When does a Dirac level dive? Critical couplings of the softened Coulomb field (1 − e^(−r))/r

In the continuum in three dimensions (ħ = c = 1, unit mass), the radial Dirac equations are G′ + κG/r = (1 + E − V)F and F′ − κF/r = (1 − E + V)G. Here V = −ζf, with f = (1 − e^(−r))/r. For κ = −1, 1 and −2, bound the ζ at which the lowest level reaches the lower continuum, E = −1. Errors are relative to that ζ.

Bounds are rounded outwards (lower ones down, upper ones up). Errors come from the printed numbers.

At E = −1, eliminating F leaves the form ∫[(G′ + κG/r)²/(ζf) + (2 − ζf)G²] dr, which is positive until the level dives. Completing the square with any y(r) gives ζ ≥ inf L, where L = (2 + y′ − 2κy/r)/((1 + y²)f). Setting the form to zero for a trial G, with averages in G², gives ζ ≤ (1 + √(1 + PK))/P, with P = ⟨f⟩ and K = ⟨(G′/G + κ/r)²/f⟩. From a simple start, and with coefficients from convex optimization, each step adds the term that does best and can be rounded and proved in interval arithmetic, with near ties going to the shorter formula. A few of the others, picked by rank, are compared with it, using unrounded and uncertified optima. The tables give L at a few radii, the lower bound's error, and the time to round and prove it. Errors are measured from the middle of a validated node count's interval.

Take κ = −1.
1. With y = 0.5, L = (2 + 1/r)/(1.25f) ≥ 3.77, tightest at r ≈ 0.86.
2. Adding ln(1 + 0.5r) removes 97% of the error. That gain would be 99% as large with 1/(5 + r) and 38% with r e^(−5r). With y = 0.05 + 1.127 ln(1 + 0.5r), y′ + 2y/r = 0.1/r + 1.127(2 ln(1 + 0.5r)/r + 1/(2 + r)) and L ≥ 4.258, tightest at r ≈ 0.55 and 1.9.
3. Adding r/(0.01 + r²) removes 65% of the error. That gain would be 99% as large with e^(−5r) and 42% with e^(−0.2r). With y = 0.064 + 1.104 ln(1 + 0.5r) − 0.0079r/(0.01 + r²), y′ + 2y/r = 0.128/r + 1.104(2 ln(1 + 0.5r)/r + 1/(2 + r)) − 0.79(3 + 100r²)/(1 + 100r²)² and L ≥ 4.2661, tightest at r ≈ 0.57 and 1.6.
4. Adding 1/(5 + r) removes 32% of the error. That gain would be 90% as large with r/(25 + r²) and 14% with r/√(0.04 + r²). With y = −2.3 + 2.09 ln(1 + 0.5r) − 0.0069r/(0.01 + r²) + 11.7806/(5 + r), y′ + 2y/r = −4.6/r + 4.18 ln(1 + 0.5r)/r + 2.09/(2 + r) − 0.69(3 + 100r²)/(1 + 100r²)² + 11.7806(10 + r)/(r(5 + r)²) and L ≥ 4.2675, tightest at r ≈ 0.59 and 1.6.
A node count gives 4.27052 < ζ < 4.27053.
step | L(0.2) | L(0.51) | L(0.95) | L(1.6) | L(3) | error | time
1 | 6.18 | 4.05 | 3.78 | 4.21 | 5.89 | 12% | 9 ms
2 | 4.400 | 4.259 | 4.266 | 4.260 | 4.284 | 0.29% | 50 ms
3 | 4.3019 | 4.2667 | 4.2688 | 4.2662 | 4.3104 | 0.10% | 0.1 s
4 | 4.2974 | 4.2680 | 4.2691 | 4.2676 | 4.2883 | 0.071% | 0.2 s
G = r e^(−1.3r) has P = 403/648 ≈ 0.621914 and K = ⟨1.3²/f⟩ ≈ 2.89931, so ζ ≤ 4.301 (0.71%). G = r^(3/2) e^(−1.9r) has P = 26467/41472 ≈ 0.638190 and K = ⟨(0.5/r − 1.9)²/f⟩ ≈ 3.17086, so ζ ≤ 4.292 (0.50%).

Take κ = 1.
1. With y = −0.5, L = (2 + 1/r)/(1.25f) ≥ 3.77, tightest at r ≈ 0.86.
2. Adding 1/√r removes 95% of the error. That gain would be 96% as large with r/(0.5 + r). With y = 1.36 − 1.775/√r, y′ − 2y/r = −2.72/r + 4.4375/r^(3/2) and L ≥ 4.983, tightest at r ≈ 0.49 and 1.5.
3. Adding e^(−2r) removes 52% of the error. That gain would be 92% as large with r e^(−0.5r). With y = 1.7 − 2.217/√r + 0.8e^(−2r), y′ − 2y/r = −3.4/r + 5.5425/r^(3/2) − 1.6(1 + r)e^(−2r)/r and L ≥ 5.014, tightest at r ≈ 0.68 and 1.9.
A node count gives 5.04277 < ζ < 5.04278.
step | L(0.2) | L(0.57) | L(1.1) | L(1.8) | L(3) | error | time
1 | 6.18 | 3.94 | 3.84 | 4.41 | 5.89 | 25% | 7 ms
2 | 5.372 | 4.990 | 5.009 | 5.010 | 5.527 | 1.2% | 70 ms
3 | 5.321 | 5.019 | 5.032 | 5.018 | 5.167 | 0.57% | 0.1 s
G = r² e^(−1.7r) has P = 512499/937024 ≈ 0.546943 and K = ⟨(3/r − 1.7)²/f⟩ ≈ 3.85916, so ζ ≤ 5.054 (0.22%). G = r^(5/2) e^(−2.1r) has P = 6549711/11881376 ≈ 0.551259 and K = ⟨(3.5/r − 2.1)²/f⟩ ≈ 3.95108, so ζ ≤ 5.0480 (0.10%).

Take κ = −2.
1. With y = 0.6, L = (2 + 2.4/r)/(1.36f) ≥ 5.04, tightest at r ≈ 1.2.
2. Adding ln(1 + 0.5r) removes 99% of the error. That gain would be 99.5% as large with r/(5 + r). With y = 0.042 + 1.0706 ln(1 + 0.5r), y′ + 4y/r = 0.168/r + 1.0706(4 ln(1 + 0.5r)/r + 1/(2 + r)) and L ≥ 5.4937, tightest at r ≈ 0.75 and 1.8.
3. Adding r e^(−2r) removes 54% of the error. That gain would be 55% as large with e^(−5r). With y = 0.009 + 1.116 ln(1 + 0.5r) + 0.104r e^(−2r), y′ + 4y/r = 0.036/r + 1.116(4 ln(1 + 0.5r)/r + 1/(2 + r)) + 0.104(5 − 2r)e^(−2r) and L ≥ 5.496, tightest at r ≈ 0.86 and 2.4.
A node count gives 5.49792 < ζ < 5.49793.
step | L(0.4) | L(0.8) | L(1.3) | L(2) | L(3) | error | time
1 | 7.14 | 5.34 | 5.05 | 5.44 | 6.50 | 8.3% | 8 ms
2 | 5.5343 | 5.4939 | 5.4958 | 5.4945 | 5.5200 | 0.077% | 50 ms
3 | 5.5123 | 5.4962 | 5.4978 | 5.4969 | 5.4996 | 0.035% | 0.1 s
G = r² e^(−1.7r) has P = 512499/937024 ≈ 0.546943 and K = ⟨1.7²/f⟩ ≈ 5.59694, so ζ ≤ 5.513 (0.27%). G = r^(5/2) e^(−2.1r) has P = 6549711/11881376 ≈ 0.551259 and K = ⟨(0.5/r − 2.1)²/f⟩ ≈ 5.67623, so ζ ≤ 5.5002 (0.041%).

The local and trial bounds alone prove that κ = −1 dives before κ = 1, and prove that κ = 1 dives before κ = −2.